Ground-state bootstrap of a ring of double wells

On the whole of ℝ⁴, with ħ = 1, H = ½(p_x² + p_y² + p_z² + p_w²) + V and
  V = −(x² + y² + z² + w²) + (x⁴ + y⁴ + z⁴ + w⁴) + 0.5[(x − w)² + (x − y)² + (y − z)² + (z − w)²].
Bound the ground energy E₀ on both sides.

Bounds, including derived ones, are rounded outwards (lower ones down, upper ones up). Widths and growth factors come from the printed numbers, and keep two significant digits.

Expanded, V = x⁴ + y⁴ + z⁴ + w⁴ − xy − xw − yz − zw. The ground state is invariant under (x, y, z, w) → (−x, −y, −z, −w), (y, w) → (w, y), (x, z) → (z, x) and (x, y, z, w) → (y, x, w, z). The partial derivatives of V are
  V_x = 4x³ − y − w
  V_y = 4y³ − x − z
  V_z = 4z³ − y − w
  V_w = 4w³ − x − z
Stationarity, ⟨[H, O]⟩ = 0, gives
  O = xp_x: ⟨p_x²⟩ = 4⟨x⁴⟩ − ⟨xy⟩ − ⟨xw⟩
So E₀ = ⟨ε⟩, with ε = 3x⁴ + 3y⁴ + 3z⁴ + 3w⁴ − 2xy − 2xw − 2yz − 2zw.

Every state has ⟨O†O⟩ ≥ 0, and the ground state also has ⟨O†[H, O]⟩ ≥ 0, as O cannot lower its energy. For O = ∂_x + W, with a polynomial W, these are ⟨P⟩ ≥ 0 and ⟨N⟩ ≥ 0, where
  P = xV_x + W² − W_x, N = ½V_xx − 2WV_x + 0.5|∇W|², and likewise in the other variables.

From below:
  O = ∂_x + 1.3x − 0.4y − 0.1z − 0.4w: P₁ = 4x⁴ + 1.69x² − 2.04xy − 0.26xz − 2.04xw + 0.16y² + 0.08yz + 0.32yw + 0.01z² + 0.08zw + 0.16w² − 1.3
  O = ∂_y − 0.4x + 1.3y − 0.4z − 0.1w: P₂ = 4y⁴ + 0.16x² − 2.04xy + 0.32xz + 0.08xw + 1.69y² − 2.04yz − 0.26yw + 0.16z² + 0.08zw + 0.01w² − 1.3
  O = ∂_z − 0.1x − 0.4y + 1.3z − 0.4w: P₃ = 4z⁴ + 0.01x² + 0.08xy − 0.26xz + 0.08xw + 0.16y² − 2.04yz + 0.32yw + 1.69z² − 2.04zw + 0.16w² − 1.3
  O = ∂_w − 0.4x − 0.1y − 0.4z + 1.3w: P₄ = 4w⁴ + 0.16x² + 0.08xy + 0.32xz − 2.04xw + 0.01y² + 0.08yz − 0.26yw + 0.16z² − 2.04zw + 1.69w² − 1.3
  ε − 0.5P₁ − 0.5P₂ − 0.5P₃ − 0.5P₄ = x⁴ + y⁴ + z⁴ + w⁴ − 1.01x² − 0.04xy − 0.06xz − 0.04xw − 1.01y² − 0.04yz − 0.06yw − 1.01z² − 0.04zw − 1.01w² + 2.6
This is 1.4 plus a sum of squares, whose exact Gram matrix has size 11.
Hence E₀ ≥ 1.4.

From above:
  O = ∂_x + 2.8x − 0.1y − 0.1z − 0.1w: N₅ = −22.4x⁴ + 0.8x³y + 0.8x³z + 0.8x³w + 6x² + 5.6xy + 5.6xw − 0.2y² − 0.2yz − 0.4yw − 0.2zw − 0.2w² + 3.935
  O = ∂_y − 0.1x + 2.8y − 0.1z − 0.1w: N₆ = 0.8xy³ − 22.4y⁴ + 0.8y³z + 0.8y³w − 0.2x² + 5.6xy − 0.4xz − 0.2xw + 6y² + 5.6yz − 0.2z² − 0.2zw + 3.935
  O = ∂_z − 0.1x − 0.1y + 2.8z − 0.1w: N₇ = 0.8xz³ + 0.8yz³ − 22.4z⁴ + 0.8z³w − 0.2xy − 0.2xw − 0.2y² + 5.6yz − 0.4yw + 6z² + 5.6zw − 0.2w² + 3.935
  O = ∂_w − 0.1x − 0.1y − 0.1z + 2.8w: N₈ = 0.8xw³ + 0.8yw³ + 0.8zw³ − 22.4w⁴ − 0.2x² − 0.2xy − 0.4xz + 5.6xw − 0.2yz − 0.2z² + 5.6zw + 6w² + 3.935
  −ε − 0.17N₅ − 0.17N₆ − 0.17N₇ − 0.17N₈ = 0.808x⁴ − 0.136x³y − 0.136x³z − 0.136x³w − 0.136xy³ − 0.136xz³ − 0.136xw³ + 0.808y⁴ − 0.136y³z − 0.136y³w − 0.136yz³ − 0.136yw³ + 0.808z⁴ − 0.136z³w − 0.136zw³ + 0.808w⁴ − 0.952x² + 0.164xy + 0.136xz + 0.164xw − 0.952y² + 0.164yz + 0.136yw − 0.952z² + 0.164zw − 0.952w² − 2.6758
This is −4 plus a sum of squares, whose exact Gram matrix has size 11.
Hence E₀ ≤ 4.

Give weight 1 to x, y, z and w and weight 2 to each momentum. Both conditions, for all O up to a total weight, and stationarity, for products of two such O, form a semidefinite program in the moments. Its least and greatest ⟨H⟩ bound E₀, and its duals are checked exactly. The width between the bounds is relative to the zero-point energy, E₀ − min V ≈ 3.56.

constraints | free moments | lower | upper | width | seconds
⟨V⟩ with position moments only | 11 | −1.0001 | none | — | 0.05
weight 2, without ⟨O†[H, O]⟩ ≥ 0 | 11 | 1.52 | none | — | 0.08
weight 2 (19 operators) | 11 | 1.52 | 3.84 | 0.65 | 0.1
weight 3 (55 operators) | 32 | 2.552 | 2.71 | 0.044 | 0.5
weight 4 (140 operators) | 77 | 2.564660 | 2.5679 | 9.1×10⁻⁴ | 2
weight 5 (316 operators) | 174 | 2.56474452 | 2.5647531 | 2.4×10⁻⁶ | 18

Trial states give E₀ ≤ 2.68 (Hartree product) and E₀ ≤ 2.56474509 (15 oscillator states a variable). The bootstrap's upper bound passes the first at weight 4.

With constraints left out at weight 4, each bound's distance from the opposite end of the best interval, [2.56474452, 2.56474509], grows by the factor in brackets:

restriction | lower | upper
no product of two momenta | 2.56407 (×7.9) | 2.5686 (×1.2)
no O above weight 2 mixes variables | 2.5633 (×17) | 2.580 (×4.8)
no O above weight 2 mixes three variables | 2.564649 (×1.1) | 2.5681 (×1.1)
⟨O†[H, O]⟩ ≥ 0 only to weight 3, stationarity kept | 2.552 (×150) | 2.71 (×46)
⟨O†O⟩ only to weight 3 | 2.5552 (×110) | 2.620 (×18)

The same constraints bound other means. The further columns are uncertified.

mean of | certified at weight 4 | a loose optimum at weight 2, without ⟨O†[H, O]⟩ ≥ 0 | Hartree product state
x² | [0.3085, 0.3100] | 0.54 | 0.29
xy | [0.0595, 0.0610] | 0.25 | 0 within 10⁻⁴
yw | [0.0293, 0.0308] | 0.20 | 0 within 10⁻⁴
x⁴ | [0.25355, 0.25455] | 0.29 | 0.22
p_x² | [0.8949, 0.8965] | 0.67 | 0.89

The covariance of x and y is in [0.0595, 0.0610], so they are correlated. O = x + y + z + w − 0.08x³ − 0.03x²y − 0.01x²z − 0.03x²w − 0.03xy² − 0.02xyz − 0.02xyw − 0.01xz² − 0.02xzw − 0.03xw² − 0.08y³ − 0.03y²z − 0.01y²w − 0.03yz² − 0.02yzw − 0.01yw² − 0.08z³ − 0.03z²w − 0.03zw² − 0.08w³ has zero mean, ⟨O[H, O]⟩ ≤ 1.6235 and ⟨O²⟩ ≥ 1.5008, so E₁ − E₀ ≤ 1.082 (diagonalization gives 1.070). The variance of x is at least 0.308, so the dipole sum rule makes its polarizability at least 4 × 0.308² ≥ 0.379.